Two qubits with YY coupling, and one mode with anisotropic coupling

With Pauli matrices X, Y, Z and an untruncated oscillator a, in units of a's quantum,
H = 1.5(Z₁ + Z₂) + 0.25Y₁Y₂ + a†a + [(0.6(X₁ + X₂) + 0.3i(Y₁ + Y₂))a† + h.c.].
Bound the ground energy E from below, by sums of squares and by constraints on the ground state's moments.

Bounds are rounded outwards (lower ones down, upper ones up). Gaps and percentages come from the printed numbers, unless stated otherwise.

H is real and commutes with Z₁Z₂(−1)^(a†a) and the relabelling (2 → 1, 1 → 2). A Ritz state with up to 10 quanta gives E ≤ −3.43197262, which is S ≈ 0.422 below the uncoupled level at −3.010. Dropping the square A†A with A = 0.6(X₁ + X₂) + 0.3i(Y₁ + Y₂) + a leaves −0.9 + 1.86(Z₁ + Z₂) − 0.72X₁X₂ + 0.07Y₁Y₂, so E ≥ −4.7030, a gap of 3.0 S.

Any other squares A†A may be dropped too, if what remains acts on the qubits alone. Letting A combine a, a† and qubit operators of the same symmetry gives −3.4716, closing 97% of that gap. Further terms in A, the best pair first, with the runners-up in brackets:
X₁X₂a and X₁X₂a†: −3.4369, 99.6% closed (in their place, the pair with Z₁Z₂a would reach about −3.4402 and that with Y₁Y₂a −3.4454).

Pruned and rounded, such a certificate is H = R + Σ Qᵢⱼvᵢ†vⱼ, with Q positive semidefinite and given by its lower triangle:
v = (X₁ + X₂, i(Y₁ + Y₂), X₁Z₂ + Z₁X₂, a, X₁X₂a, X₁X₂a†),
Q = [0.53; −0.07, 0.02; 0.44, −0.06, 0.43; 0.1, −0.03, −0.03, 0.32; 0.11, 0.03, 0.04, 0, 0.34; 0.39, −0.06, 0.37, 0, 0, 0.34].
Expanding reproduces H's terms with oscillators, here up to adjoints and relabelling:
X₁a: 0.1 + 0.11 + 0.39 = 0.6
iY₁a: 0.03 + 0.04 − 0.37 = −0.3
a†a: 0.32 + 0.34 + 0.34 = 1
X₁Z₂a: −0.03 + 0.06 − 0.03 = 0
What remains is R = −2.3 + 0.48(Z₁ + Z₂) − 0.82X₁X₂ − 0.65Y₁Y₂ − 0.24Z₁Z₂, whose lowest eigenvalue gives E ≥ −3.53. This short version closes 92% of the first gap.

Allowing every A that is linear in the oscillator is the same as minimizing ⟨H⟩ over moments of degree 2 with all ⟨A†A⟩ ≥ 0, and gives −3.43219. An eigenstate also has ⟨[H, O]⟩ = 0, which that optimum violates. Of the most violated cases, these four gain most, with shares from unrounded bounds:
[H, X₁a] = −0.6 + 0.3Z₁ − 0.6X₁X₂ − 0.3iX₁Y₂ − X₁a + 3iY₁a − 0.5iZ₁Y₂a − 0.6(Z₁a² − Z₁a†a) has the mean 0.0020. Imposed alone, it closes 1.1% of what is left.
[H, iY₁Z₂a] = 0.3Z₂ − 0.3iY₁X₂ + 0.6(Y₁Y₂ − Z₁Z₂) − 0.5X₂a + 3X₁Z₂a − iY₁Z₂a + 0.6i(Y₁X₂a² − Y₁X₂a†a) + 1.2(Y₁Y₂a² + Y₁Y₂a†a − Z₁Z₂a² − Z₁Z₂a†a) has the mean 0.0020. Imposed alone, it closes under 1% of what is left.
[H, X₁Z₂a] = −0.6Z₂ − 0.3(X₁X₂ − Z₁Z₂) − 0.6iX₁Y₂ − X₁Z₂a + 3iY₁Z₂a + 0.6(X₁X₂a² − X₁X₂a†a − Z₁Z₂a² + Z₁Z₂a†a) − 1.2i(X₁Y₂a² + X₁Y₂a†a) has the mean 8.5e-4. Imposed alone, it closes under 1% of what is left.
[H, iY₁a] = 0.3 − 0.6Z₁ − 0.6iY₁X₂ + 0.3Y₁Y₂ + 3X₁a − iY₁a − 1.2(Z₁a² + Z₁a†a) has the mean 8.6e-4. Imposed alone, it closes under 1% of what is left.
A ground state has ⟨O†[H, O]⟩ ≥ 0 as well, since O cannot lower its energy. One case limits the fourth moment:
O = a²: ⟨1.2(X₁a†²a + X₂a†²a) + 0.6i(Y₁a†²a + Y₂a†²a) + 2a†²a²⟩ ≤ 0.

In the table O runs over the products whose commutator fits the degree, and ⟨Oᵢ†[H, Oⱼ]⟩ is a positive matrix. A row keeps the bound from a subset of its constraints if that came out higher.
constraints | moments | lower bound | gap/S | time
degree 2: squares | 19 | −3.43219 | 5.2e-4 | 10 ms
and [H, O] | 19 | −3.432057 | 2.0e-4 | 10 ms
and O†[H, O] | 19 | −3.432057 | 2.0e-4 | 20 ms
degree 4: squares alone | 44 | −3.43219 | 5.2e-4 | 30 ms
and O†[H, O] for O = a² | 44 | −3.432014 | 9.8e-5 | 20 ms
and [H, O] | 44 | −3.431990 | 4.1e-5 | 20 ms
and O†[H, O] | 44 | −3.43197277* | 3.6e-7 | 70 ms
*Proved, but the solver was too inaccurate to tell whether these constraints give more.
Squares of degree 4 alone gain nothing, as their quartic terms cannot cancel. The solver's residuals are bounded with the ground state's ‖aᵏψ‖ ≤ 1.8ᵏ, which follows from taking those powers for O. Maximizing ⟨H⟩ under the last row's constraints gives E ≤ −3.4319725 with no trial state.

With ⟨H⟩ held below the Ritz bound, the sixth row encloses these moments of the equal mixture of ground states:
moment | first row's optimum (uncertified) | proved
⟨Z₁⟩ | −0.884 | [−0.8841, −0.8840]
⟨Y₁Y₂⟩ | −0.030 | [−0.0297, −0.0295]
⟨X₁a⟩ | −0.302 | [−0.3011, −0.3009]
⟨iY₁a⟩ | 0.175 | [0.1747, 0.1748]
⟨a²⟩ | 0.257 | [0.2562, 0.2565]
⟨a†a⟩ | 0.161 | [0.1596, 0.1598]